A one-dimensional cluster A₄B₂ with contact forces

The real line holds four bosons A of mass 1 and two bosons B of mass 4. H = Σpᵢ²/2mᵢ + Σgᵢⱼδ(xᵢ − xⱼ) over 15 pairs (ħ = 1), where g(AA) = 1, g(AB) = −1 and g(BB) = −1. Is A₄B₂ stable, and where is the bottom E of its spectrum?

Decimal bounds are rounded outwards (lower ones down, upper ones up). Percentages come from the printed bounds.

A pair of reduced mass μ has the cusp exp(−κ|x|), with κ = −μg: κ(AA) = −1 × 1/2 = −1/2, κ(AB) = 1 × 4/5 = 4/5 and κ(BB) = 1 × 2 = 2. So AB is bound at −½ × 4/5 × 1 = −2/5 and B₂ is bound at −½ × 2 × 1 = −1.

Hall–Post: the internal kinetic energy is the sum of the pairs' relative ones with weights (mᵢ + mⱼ)/12, and each weight divides that pair's energy. Dropping the AA repulsion leaves E ≥ −8 × (2/5)/(5/12) − 1/(2/3) = −459/50 = −9.1800.

Barta: E is at least the least Hψ/ψ of any positive ψ. The product ψ of the 15 cusps cancels every δ, and decays in each gap at the rate a = Σκ of the pairs spanning it. With vᵢ = −∂ᵢ ln ψ/mᵢ, the nine orderings up to reflection have
ordering | a | v | Hψ/ψ = −Σ½mv² | probability, rounded to sum to 1
AAAABB | 1/10, 6/5, 33/10, 32/5, 26/5 | −1/10, −11/10, −21/10, −31/10, 3/10, 13/10 | −559/50 | 0.0029
AAABAB | 1/10, 6/5, 33/10, 37/10, 26/5 | −1/10, −11/10, −21/10, −1/10, −3/2, 13/10 | −367/50 | 0.0050
AAABBA | 1/10, 6/5, 33/10, 37/10, 1/10 | −1/10, −11/10, −21/10, −1/10, 9/10, 1/10 | −223/50 | 0.2601
AABAAB | 1/10, 6/5, 16/5, 37/10, 26/5 | −1/10, −11/10, −1/2, −1/2, −3/2, 13/10 | −287/50 | 0.0051
AABABA | 1/10, 6/5, 16/5, 37/10, 1/10 | −1/10, −11/10, −1/2, −1/2, 9/10, 1/10 | −143/50 | 0.2682
AABBAA | 1/10, 6/5, 16/5, 6/5, 1/10 | −1/10, −11/10, −1/2, 1/2, 11/10, 1/10 | −111/50 | 0.4135
ABAAAB | 1/10, 37/10, 16/5, 37/10, 26/5 | −1/10, −9/10, 1/2, −1/2, −3/2, 13/10 | −319/50 | 0.0017
ABAABA | 1/10, 37/10, 16/5, 37/10, 1/10 | −1/10, −9/10, 1/2, −1/2, 9/10, 1/10 | −7/2 | 0.0435
BAAAAB | 26/5, 37/10, 16/5, 37/10, 26/5 | −13/10, 3/2, 1/2, −1/2, −3/2, 13/10 | −463/50 | under 0.0001
The least value, in AAAABB, proves E ≥ −559/50 = −11.1800. The probabilities go as 1/Πa, halved for AABBAA, ABAABA and BAAAAB with no separate mirror image, and averaging with their unrounded values gives E ≤ −3.1066.

The v need not be a gradient. Squaring ∂ᵢ + mᵢvᵢ proves E ≥ −max Σ½mv² whenever the separation speeds of two neighbours, before and after their exchange, add up to at least −2g: −2 for AA, 2 for AB and 2 for BB. The optimum rounds to this, with v reversed and negated in mirror images.
ordering | v | Σ½mv²
AAAABB | 0, 0, −0.94, −1.94, −0.14, 0.86 | 3.842
AAABAB | 0.01, −0.46, −1.46, −0.48, −0.28, 1.04 | 3.83485
AAABBA | 0, −0.77, −1.77, −0.35, 0.65, 1.33 | 3.83735
AABAAB | −0.05, −1.05, −0.67, 0.35, −0.65, 1.03 | 3.8446
AABABA | −0.32, −1.32, −0.67, −0.09, 0.83, 1.15 | 3.8633
AABBAA | −0.58, −1.58, −0.5, 0.5, 1.58, 0.58 | 3.8328
ABAAAB | −0.62, −0.7, 0.92, −0.08, −1.08, 0.92 | 3.8746
ABAABA | −0.85, −0.85, 0.5, −0.5, 0.85, 0.85 | 3.8625
BAAAAB | −0.58, 1.5, 0.5, −0.5, −1.5, 0.58 | 3.8456
In AAABBA, for instance, AA has 2 × (−0.77) = −1.54, AA has 2 × (−1) = −2, AB has 1.42 + 0.58 = 2 with AABABA, BB has 2 × 1 = 2 and BA has 0.68 + 1.32 = 2 with AAABAB. Hence E ≥ −3.8746.

For an upper bound, let the rate in a gap depend freely on the two groups that it separates: a = 0.51 for A–A₃B₂, 4.6 for B–A₄B, 1.7 for A₂–A₂B₂, 4 for AB–A₃B, 5.2 for B₂–A₄, 3.3 for A₃–AB₂ and 3.7 for A₂B–A₂B.
ordering | probability | v | Σ½mv² | contacts Σga
AAAABB | 0.0246 | −0.51, −1.19, −1.6, −1.9, 0.15, 1.15 | 6.613 | 0.51 + 1.7 + 3.3 − 5.2 − 4.6 = −4.29
AAABAB | 0.0319 | −0.51, −1.19, −1.6, −0.175, −0.6, 1.15 | 5.004 | 0.51 + 1.7 − 3.3 − 4 − 4.6 = −9.69
AAABBA | 0.2882 | −0.51, −1.19, −1.6, −0.175, 0.8725, 0.51 | 3.832 | 0.51 + 1.7 − 3.3 − 4 − 0.51 = −5.6
AABAAB | 0.0285 | −0.51, −1.19, −0.5, −0.3, −0.6, 1.15 | 4.208 | 0.51 − 1.7 − 3.7 + 4 − 4.6 = −5.49
AABABA | 0.2570 | −0.51, −1.19, −0.5, −0.3, 0.8725, 0.51 | 3.036 | 0.51 − 1.7 − 3.7 − 4 − 0.51 = −9.4
AABBAA | 0.3024 | −0.51, −1.19, −0.5, 0.5, 1.19, 0.51 | 2.676 | 0.51 − 1.7 − 3.7 − 1.7 + 0.51 = −6.08
ABAAAB | 0.0121 | −0.51, −0.8725, 0.3, −0.3, −0.6, 1.15 | 4.568 | −0.51 − 4 + 3.7 + 4 − 4.6 = −1.41
ABAABA | 0.0546 | −0.51, −0.8725, 0.3, −0.3, 0.8725, 0.51 | 3.395 | −0.51 − 4 + 3.7 − 4 − 0.51 = −5.32
BAAAAB | 0.0007 | −1.15, 0.6, 0.3, −0.3, −0.6, 1.15 | 5.740 | −4.6 + 4 + 3.7 + 4 − 4.6 = 2.5
The unrounded entries give E ≤ −3.3650, and sums of 3, 8 and 24 such functions, which lack in–out correlation between identical particles, give −3.3845, −3.3947 and −3.4026 (0.82 s).

Against E ≤ −3.4026, relative gaps are 170% for Hall–Post, 229% for Barta and 13% for the unrounded v, whose bound is −3.8434 (90 ms). Dropping the AA repulsion lowers that to −6.545.

The same bound on the fragments gives thresholds of at least −3.5848 for A + A₃B₂, at least −3.1373 for A₂ + A₂B₂, at least −2.3385 for A₃ + AB₂, at least −1.2008 for A₂B + A₂B, at least −1.1130 for AB + A₃B, −1 for B₂ + A₄ and at least −0.7835 for B + A₄B. The upper bound is not below the value for A + A₃B₂, so stability is left open.